Three bosons in a double well, in one dimension

Three bosons (ħ = m = 1) move in the continuum on the whole line, in the potential v(x) = −4.5 exp(−(x + 1.5)²) − 4.5 exp(−(x − 1.5)²). They have the Gaussian repulsion w(r) = 2 exp(−4r²). E is the lowest level, and E′ the second level.

Bounds, including those on v, orbital energies and Onsager's cost, are rounded outwards (lower ones down, upper ones up). Gaps come from the printed numbers.

Cutting the line at ±8 with Neumann conditions can only lower E, and v ≥ −0.001 outside. With one, two or three particles out there, their repulsion dropped and the rest bounded as below, the energy is at least −6.399 − 0.001 = −6.400, −3.223 − 2 × 0.001 = −3.225 or −3 × 0.001 = −0.003. So a lower bound for |x| < 8 holds on the whole line, up to −6.400.

Inside the cuts, orbitals 1 to 7 have energies of at least −3.223, −3.174, −1.249, −0.841, −0.010, 0.038, 0.122. Dropping w gives E ≥ −3 × 3.223 = −9.669.

Onsager: w is positive definite, so the three particles with countercharges 0.8 and 0.8 at −1.5 and 1.5 have energy ≥ 0, self-terms included. In place of their repulsion, v gains 0.8w(|x + 1.5|) + 0.8w(|x − 1.5|), at a cost of ½(3 + 0.8² + 0.8²)w(0) + 0.64w(3) ≤ 4.281. The new levels inside the cuts give E ≥ −3 × 2.349 − 4.281 = −11.328, worse than dropping w.

A preliminary trial state gives E ≤ −8.81. Bazley's inequality w ≥ P[P(w + c)⁻¹P]⁻¹P − c holds for any projection P and shift c > 0. If P keeps the orbital products with energy under the cutoff −8.81 + 3c, all others stay at or above −8.81, and a finite matrix gives the bound. Projected singly, the pairs in the orbitals (1,1,1), even or odd under exchange, would trade means for harmonic means:
pair | number | ⟨w⟩ | 1/⟨1/(w + 0.3)⟩ − 0.3
(1,1) even | 3 | 0.456 | 0.125
First order is about −9.669 + 3 × 0.456 ≈ −8.301. The cutoff −7.91 keeps four states and gives −9.207. The best trial state's main configurations in the first eight orbitals have these uncertified weights.
orbitals | energy | in that matrix's lowest state | in the best trial state (hard-wall orbitals)
(1,1,1) | −3 × 3.223 = −9.669 | 0.7939 | 0.7589
(1,2,2) | −3.223 − 2 × 3.174 = −9.571 | 0.2061 | 0.2168
(2,2,5) | −2 × 3.174 − 0.010 = −6.358 | left out | 0.0037
(1,1,5) | −2 × 3.223 − 0.010 = −6.456 | left out | 0.0037
(2,3,4) | −3.174 − 1.249 − 0.841 = −5.264 | left out | 0.0024
(1,3,3) | −3.223 − 2 × 1.249 = −5.721 | left out | 0.0023
(1,1,7) | −2 × 3.223 + 0.122 = −6.324 | left out | 0.0020
all others | – | under 0.0005 | 0.0102

Rayleigh–Ritz with walls at ±8 gives upper bounds, and gaps are relative to w's effect, 0.843.
c | cutoff | Neumann states | lower | upper | gap | time
0.3 | −7.91 | 4 | −9.21 | −8.73 | 57% | 30 ms
0.7 | −6.71 | 10 | −9.06 | −8.73 | 39% | 30 ms
1 | −5.81 | 25 | −9.00 | −8.76 | 28% | 40 ms
2 | −2.81 | 101 | −8.881 | −8.810 | 8.4% | 50 ms
3 | 0.19 | 299 | −8.852 | −8.820 | 3.8% | 90 ms
5 | 6.19 | 1166 | −8.8338 | −8.8259 | 0.94% | 0.70 s
With fewer states, Neumann cuts at ±2 give −10.039 inside but only −10.881 outside, and walls there give −6.423. Neumann cuts at ±3 give −8.918 inside and −6.918 outside, and walls there give −8.744. Altogether −8.8338 ≤ E ≤ −8.8259.

The same method encloses the other states.
state | bound without w (inside the cuts) | main orbitals and weight | lower | upper | minus E
second level | −9.620 | (2,2,2), 70% | −8.6714 | −8.6623 | [0.1545, 0.1715]
third level | −9.571 | (1,2,2), 65% | −7.232 | −7.214 | [1.5939, 1.6198]

Other repulsions give:
w | E | E′ − E
0.2 exp(−4r²) | [−9.56116, −9.56053] | [0.09762, 0.09897]
0.5 exp(−4r²) | [−9.4272, −9.4238] | [0.1074, 0.1145]
exp(−4r²) | [−9.221, −9.209] | [0.114, 0.139]
3 exp(−4r²) | [−8.533, −8.482] | [0.149, 0.257]